Lower bounds from smaller clusters, for a biexciton with hole masses 10 and 1 and electron masses 5 and 1.5 in a plane

Four point charges move in a continuous plane, with H = Σ pᵢ²/2mᵢ + Σᵢ<ⱼ qᵢqⱼ/rᵢⱼ and ħ = 1. Particles 1 to 4 have charges +1, −1, −1, +1 and masses 10, 5, 1.5, 1. E is the bottom of the spectrum, at zero total momentum. Labels such as 12 name groups of particles. Bound E by splitting H.

Bounds are rounded outwards (lower ones down, upper ones up). Gaps, and percentages of them, come from the printed numbers.

If H is split into pieces, E is at least the sum of their ground energies. An attraction −g/r with kinetic energy νk²/2, where the momentum k is conjugate to the separation, has the ground energy −2g²/ν. An isolated pair has ν = 1/mᵢ + 1/mⱼ:
attracting pairs | g | ν | energy alone
12 | 1 | 0.3 | −20/3
13 | 1 | 23/30 | −60/23
24 | 1 | 1.2 | −5/3
34 | 1 | 5/3 | −1.2

Drop the repulsions (14, 23) and divide each particle's kinetic energy equally among its attractions. Rounded down, the pairs get ν₁₂ = 0.15; ν₁₃ = 0.3833; ν₂₄ = 0.6; ν₃₄ = 5/6, so E ≥ −2[1/0.15 + 1/0.3833 + 1/0.6 + 1/(5/6)] ≥ −24.285. Better, particle 1 gives all to 12; 2 gives all to 12; 3 gives 0.83 to 13 and 0.17 to 34; 4 gives 0.56 to 24 and 0.44 to 34. Then ν₁₂ = 0.3; ν₁₃ = ν₃₄ = 0.5533; ν₂₄ = 0.56, and E ≥ −2[1/0.3 + 2 × 1/0.5533 + 1/0.56] ≥ −17.468.

At zero total momentum p₁ can be eliminated, and any combination Σcₙpₙ with cⱼ − cᵢ = 1 (and c₁ = 0) is conjugate to the separation of i and j. A semidefinite program picks
k₁₂ = p₂ + 0.27p₃ + 0.46p₄, ν₁₂ = 0.291
k₁₃ = 0.06p₂ + p₃ + 0.27p₄, ν₁₃ = 0.612
k₂₄ = −0.08p₂ + 0.14p₃ + 0.92p₄, ν₂₄ = 0.76
k₃₄ = 0.02p₂ − 0.37p₃ + 0.63p₄, ν₃₄ = 0.86
To three decimals, Σνk² is 0.298p₂² + 0.766p₃² + 1.091p₄² + 0.201p₂·p₃ + 0.197p₂·p₄ + 0.198p₃·p₄, and twice the kinetic energy is 0.3p₂² + 0.767p₃² + 1.1p₄² + 0.2p₂·p₃ + 0.2p₂·p₄ + 0.2p₃·p₄. Unrounded, the latter minus the former is positive semidefinite. So E ≥ −2[1/0.291 + 1/0.612 + 1/0.76 + 1/0.86] ≥ −15.098.

A triple can also keep part of a repulsion. Each takes a positive part of the kinetic form, which fixes its three ν (rounded here, with their shares of the isolated values; the rest of each is spent in triples that lack that pair). Its energy is at least inf (hφ)/φ for its Hamiltonian h and any φ > 0 (Barta). Here log φ is a polynomial of 255 terms in compactified distances, and Bernstein expansions verify the infimum. With optimized shares:
123: potential −0.55/r₁₂ − 0.9/r₁₃ + 0.92/r₂₃, with ν₁₂ = 0.1641 (55%), ν₁₃ = 0.4423 (58%), ν₂₃ = 0.3325 (38%). Its pair 12 alone would have −3.687, and the triple is above −3.7691.
124: potential −0.45/r₁₂ − 0.9/r₂₄ + 0.88/r₁₄, with ν₁₂ = 0.1357 (45%), ν₂₄ = 0.5435 (45%), ν₁₄ = 0.2960 (27%). Its pair 12 alone would have −2.985, and the triple is above −3.0791.
134: potential −0.1/r₁₃ − 0.51/r₃₄ + 0.12/r₁₄, with ν₁₃ = 0.1906 (25%), ν₃₄ = 0.7576 (45%), ν₁₄ = 0.1984 (18%). Its pair 34 alone would have −0.6866, and the triple is above −0.7005.
234: potential −0.1/r₂₄ − 0.49/r₃₄ + 0.08/r₂₃, with ν₂₄ = 0.3606 (30%), ν₃₄ = 0.7522 (45%), ν₂₃ = 0.0835 (9.6%). Its pair 34 alone would have −0.6384, and the triple is above −0.6868.
So E ≥ −3.7691 − 3.0791 − 0.7005 − 0.6868 ≥ −8.236.

From above, 200 correlated Gaussians give E ≤ −7.870, in ball arithmetic. Relative to that energy:
pieces | E ≥ | gap | seconds
pairs, equal shares | −24.285 | 209% | –
pairs, tuned shares | −17.468 | 122% | –
pairs, mixed momenta | −15.098 | 92% | 0.03
triples | −8.236 | 4.7% | 210
Thus −8.236 ≤ E ≤ −7.870, from the row for triples. Triples close 95% of the gap that pairs leave.

The rest is uncertified. The triples' own trial energies add up to −8.116, so up to about 33% of their gap comes from bounding them, and the rest from the splitting. With the repulsions dropped, the best triples would give about −14.6. In the Gaussian state the repulsion is 0.515 (14) and 0.537 (23), or 15% of the pairs' gap of 7.228. Each triple's mean in that state exceeds its bound. The last column is the loss, relative to |E|, of the best splitting without that triple and its copies.
triple | mean | excess, over all copies | loss without it
123 | −3.6398 | 0.1293 | 23%
124 | −2.9281 | 0.1510 | 17%
134 | −0.6657 | 0.0348 | 0.78%
234 | −0.6372 | 0.0496 | 0.80%

The relaxations' optimal ⟨1/r⟩, beside the Gaussian state's:
pairs | coupling | pairs' optimum | triples' optimum | Gaussians
12 | −1 | 13.7 | 12 | 13.3
13 | −1 | 6.54 | 2.2 | 0.576
14 | +1 | dropped | 1.4 | 0.515
23 | +1 | dropped | 1.5 | 0.537
24 | −1 | 5.26 | 1.9 | 0.534
34 | −1 | 4.65 | 2.6 | 2.40